Quenched free energy of a disordered Blume–Capel chain

An infinite chain has spins σ = 0, ±1. A step adds a spin, with weight x^(1 + σσ′) for its bond, times u if it is ±1 or v if it is 0. Steps are independently of type A with u = 3 or B with u = 6, equally likely, and x = 4 and v = 1 throughout. Bound γ = lim ⟨ln Z⟩/N = −βf per step.

Bounds are rounded outwards (lower ones down, upper ones up), as are the least and greatest ratios below. Gaps come from the printed numbers.

The state is the last spin, ±1 or 0. From the old state (row) to the new (column), the transfer matrices are A = [51 4; 24 4] and B = [102 4; 48 4].

By Jensen, averaging Z itself bounds γ from above: (1/2)A + (1/2)B = [153 8; 72 8]/2 has the characteristic polynomial 2λ² − 161λ + 324 and top eigenvalue (161 + √23329)/4 ≈ 78.4346, so γ ≤ 4.3623. Multiplying each type's matrix by some c > 0 only adds ⟨ln c⟩ to γ, but can improve this annealed bound (Morita). Annealing shifts the types' frequencies to 0.338 and 0.662, and c = (2, 1) counters that. It gives [102 6; 48 6], with eigenvalue 54 + 36√2 ≈ 104.9117, and subtracting (1/2) ln 2 leaves γ ≤ 4.3066. Such weights on runs of 2, 3 and 4 steps give 4.3065000, 4.3065000 and 4.3065000. From below, ln Z is convex in the entries' logarithms, so each entry may be replaced by its geometric mean: [72.125 4; 33.941 4] has eigenvalue 74.0627, and γ ≥ 4.3049.

End the product of matrices with the column e = (2, 1), which doesn't change γ. A step M after the k steps W multiplies Z by a weighted mean of the ratios of WMe's components to We's, whatever came earlier. So the mean logarithms of the least and greatest ratio bound γ.
k = 0: Ae = (106, 52): 52 to 53; Be = (208, 100): 100 to 104. So (1/2) ln 52 + (1/2) ln 100 ≤ γ ≤ (1/2) ln 53 + (1/2) ln 104, or 4.278 ≤ γ ≤ 4.308.
k = 1: AAe = (5614, 2752): 688/13 to 2807/53; ABe = (11008, 5392): 1348/13 to 5504/53; BAe = (11020, 5296): 1324/25 to 2755/52; BBe = (21616, 10384): 2596/25 to 1351/13. So (1/4) ln(688/13) + (1/4) ln(1348/13) + (1/4) ln(1324/25) + (1/4) ln(2596/25) ≤ γ ≤ (1/4) ln(2807/53) + (1/4) ln(5504/53) + (1/4) ln(2755/52) + (1/4) ln(1351/13), or 4.30566 ≤ γ ≤ 4.30653.
k = 2: AAAe = (297322, 145744): 52.959 to 52.961; AABe = (582976, 285760): 4465/43 to 103.844; ABAe = (583204, 285664): 52.979 to 52.981; ABBe = (1143952, 560320): 103.916 to 103.921; BAAe = (583636, 280480): 52.960 to 52.962; BABe = (1144384, 549952): 103.842 to 103.847; BBAe = (1145224, 550144): 52.979 to 52.981; BBBe = (2246368, 1079104): 103.919 to 103.922. The unrounded ratios give 4.306475 ≤ γ ≤ 4.306501.
k = 3: AAAAe = (15746398, 7718704): 52.960 to 52.961; AAABe = (30874816, 15134464): 103.842 to 103.844; AABAe = (30886060, 15139552): 52.979 to 52.980; AABBe = (60582832, 29696128): 103.919 to 103.920; ABAAe = (30887356, 15129184): 52.961 to 52.962; ABABe = (60563392, 29665024): 103.845 to 103.846; ABBAe = (60607000, 29685952): 52.980 to 52.981; ABBBe = (118881184, 58229248): 103.921 to 103.922; BAAAe = (30909820, 14854432): 52.960 to 52.961; BAABe = (60606592, 29125888): 103.843 to 103.844; BABAe = (60629464, 29136448): 52.979 to 52.980; BABBe = (118924384, 57150976): 103.919 to 103.920; BBAAe = (60652792, 29136448): 52.961 to 52.962; BBABe = (118926976, 57130240): 103.845 to 103.847; BBBAe = (119013424, 57171328): 52.980 to 52.981; BBBBe = (233445952, 112142080): 103.921 to 103.922. The unrounded ratios give 4.30649920 ≤ γ ≤ 4.30649994.

Gaps are relative to the plain annealed bound's excess over the last row's midpoint, 0.0558.
k | sequences | γ ≥ | γ ≤ | gap | time
3 | 16 | 4.30649920 | 4.30649994 | 0.0013% | <0.01 s
4 | 32 | 4.306499895 | 4.306499917 | 3.9×10⁻⁵% | <0.01 s
5 | 64 | 4.306499915 | 4.306499917 | 3.6×10⁻⁶% | <0.01 s

The periodic chain AB = [5394 220; 2640 112] grows at 4.3064 per step, below γ. Long pure stretches, with eigenvalues (55 + √2593)/2 and 53 + √2593, give 4.3066, above γ.